A ferromagnet with one antiferromagnetic bond on a graph of six sites and twelve bonds

For spins ½, Dᵢⱼ = 1/4 − Sᵢ·Sⱼ projects a pair on its singlet. Up to which K is the polarized state, of energy 0, a ground state?
  (a) H = 4D₁₂ + 4D₁₃ + 4D₁₄ + D₁₅ + D₂₅ + 4D₂₆ + 4D₃₅ + 4D₃₆ + 4D₄₅ + 4D₄₆ + D₅₆ − K·D₃₄
  (b) H = D₁₂ + D₁₃ + 4D₁₄ + D₁₅ + D₂₆ + D₃₄ + 4D₃₅ + 4D₃₆ + 4D₄₅ + D₄₆ + D₅₆ − K·D₂₅
  (c) H = D₁₂ + D₁₃ + 2D₁₅ + D₂₅ + D₂₆ + D₃₄ + 2D₃₅ + D₃₆ + 2D₄₅ + D₄₆ + 2D₅₆ − K·D₁₄

Bounds are rounded outwards (lower ones down, upper ones up).

(a) By the octopus inequality of Caputo, Liggett and Richthammer, a star of positive couplings obeys Σᵢ JᵢDₖᵢ ≥ Σ JᵢJⱼDᵢⱼ/ΣJ, summed over the pairs of its ends, just as a star of conductances equals a mesh. Remove sites 2, 1, 5 and 6 in turn:
  4D₁₂ + D₂₅ + 4D₂₆ ≥ (4/9)D₁₅ + (16/9)D₁₆ + (4/9)D₅₆, making (13/9)D₁₅ and (13/9)D₅₆
  4D₁₃ + 4D₁₄ + (13/9)D₁₅ + (16/9)D₁₆ ≥ (144/101)D₃₄ + (52/101)D₃₅ + (64/101)D₃₆ + (52/101)D₄₅ + (64/101)D₄₆ + (208/909)D₅₆, making (456/101)D₃₅, (468/101)D₃₆, (456/101)D₄₅, (468/101)D₄₆ and (169/101)D₅₆
  (456/101)D₃₅ + (456/101)D₄₅ + (169/101)D₅₆ ≥ (207936/109181)D₃₄ + (77064/109181)D₃₆ + (77064/109181)D₄₆, making (3600/1081)D₃₄, (5772/1081)D₃₆ and (5772/1081)D₄₆
  (5772/1081)D₃₆ + (5772/1081)D₄₆ ≥ (2886/1081)D₃₄, making 6D₃₄
So H ≥ (6 − K)D₃₄, whatever the number of flipped spins.

One flipped spin with amplitudes cᵢ has 2⟨ψ|Dᵢⱼ|ψ⟩ = (cᵢ − cⱼ)². Take the network's voltages, in reverse order: c₃ = 2, c₄ = 0,
  c₆ = (c₃ + c₄)/2 = 1
  c₅ = (456c₃ + 456c₄ + 169c₆)/1081 = 1
  c₁ = (36c₃ + 36c₄ + 13c₅ + 16c₆)/101 = 1
  c₂ = (4c₁ + c₅ + 4c₆)/9 = 1
Then 2⟨ψ|H|ψ⟩ = 4·1² + 4·1² + 4·1² + 4·1² + 4·1² + 4·1² − 2²K = 24 − 4K. The threshold is exactly K = 6.

Subtracting the mean of c leaves this unchanged, and makes the squared norm 8 − 6²/6 = 2. At K = 7, then, the ground-state energy is at least 6 − 7 = −1 and at most (24 − 28)/(2·2) = −1. Numerically (uncertified) it is −1.000.

(b) Remove sites 1, 3, 4 and 6 in turn:
  D₁₂ + D₁₃ + 4D₁₄ + D₁₅ ≥ (1/7)D₂₃ + (4/7)D₂₄ + (1/7)D₂₅ + (4/7)D₃₄ + (1/7)D₃₅ + (4/7)D₄₅, making (11/7)D₃₄, (29/7)D₃₅ and (32/7)D₄₅
  (1/7)D₂₃ + (11/7)D₃₄ + (29/7)D₃₅ + 4D₃₆ ≥ (11/483)D₂₄ + (29/483)D₂₅ + (4/69)D₂₆ + (319/483)D₄₅ + (44/69)D₄₆ + (116/69)D₅₆, making (41/69)D₂₄, (14/69)D₂₅, (73/69)D₂₆, (361/69)D₄₅, (113/69)D₄₆ and (185/69)D₅₆
  (41/69)D₂₄ + (361/69)D₄₅ + (113/69)D₄₆ ≥ (14801/35535)D₂₅ + (4633/35535)D₂₆ + (40793/35535)D₅₆, making (319/515)D₂₅, (612/515)D₂₆ and (1972/515)D₅₆
  (612/515)D₂₆ + (1972/515)D₅₆ ≥ (8874/9785)D₂₅, making (29/19)D₂₅
So H ≥ (29/19 − K)D₂₅.

The voltages are c₂ = 38, c₅ = 0,
  c₆ = (9c₂ + 29c₅)/38 = 9
  c₄ = (361c₅ + 113c₆ + 41c₂)/515 = 5
  c₃ = (11c₄ + 29c₅ + 28c₆ + c₂)/69 = 5
  c₁ = (c₂ + c₃ + 4c₄ + c₅)/7 = 9
Then 2⟨ψ|H|ψ⟩ = 29² + 4² + 4·4² + 9² + 29² + 4·5² + 4·4² + 4·5² + 4² + 9² − 38²K = 2204 − 1444K. The threshold is exactly K = 29/19 ≈ 1.5263.

The squared norm becomes 1656 − 66²/6 = 930. At K = 2, then, the ground-state energy is at least 29/19 − 2 = −9/19 ≥ −0.4737 and at most (2204 − 2888)/(2·930) = −57/155 ≤ −0.3677. Numerically it is −0.374.

(c) Remove sites 2, 3, 5 and 6 in turn:
  D₁₂ + D₂₅ + D₂₆ ≥ (1/3)D₁₅ + (1/3)D₁₆ + (1/3)D₅₆, making (7/3)D₁₅ and (7/3)D₅₆
  D₁₃ + D₃₄ + 2D₃₅ + D₃₆ ≥ (1/5)D₁₄ + (2/5)D₁₅ + (1/5)D₁₆ + (2/5)D₄₅ + (1/5)D₄₆ + (2/5)D₅₆, making (41/15)D₁₅, (8/15)D₁₆, (12/5)D₄₅, (6/5)D₄₆ and (41/15)D₅₆
  (41/15)D₁₅ + (12/5)D₄₅ + (41/15)D₅₆ ≥ (246/295)D₁₄ + (1681/1770)D₁₆ + (246/295)D₄₆, making (61/59)D₁₄, (175/118)D₁₆ and (120/59)D₄₆
  (175/118)D₁₆ + (120/59)D₄₆ ≥ (4200/4897)D₁₄, making (157/83)D₁₄
So H ≥ (157/83 − K)D₁₄.

The voltages are c₁ = 83, c₄ = 0,
  c₆ = (48c₄ + 35c₁)/83 = 35
  c₅ = (41c₁ + 36c₄ + 41c₆)/118 = 41
  c₃ = (c₁ + c₄ + 2c₅ + c₆)/5 = 40
  c₂ = (c₁ + c₅ + c₆)/3 = 53
Then 2⟨ψ|H|ψ⟩ = 30² + 43² + 2·42² + 12² + 18² + 40² + 2·1² + 5² + 2·41² + 35² + 2·6² − 83²K = 13031 − 6889K. The threshold is exactly K = 157/83 ≈ 1.8916.

The squared norm becomes 14204 − 252²/6 = 3620. At K = 2, then, the ground-state energy is at least 157/83 − 2 = −9/83 ≥ −0.1085 and at most (13031 − 13778)/(2·3620) = −747/7240 ≤ −0.1031. Numerically it is −0.1034.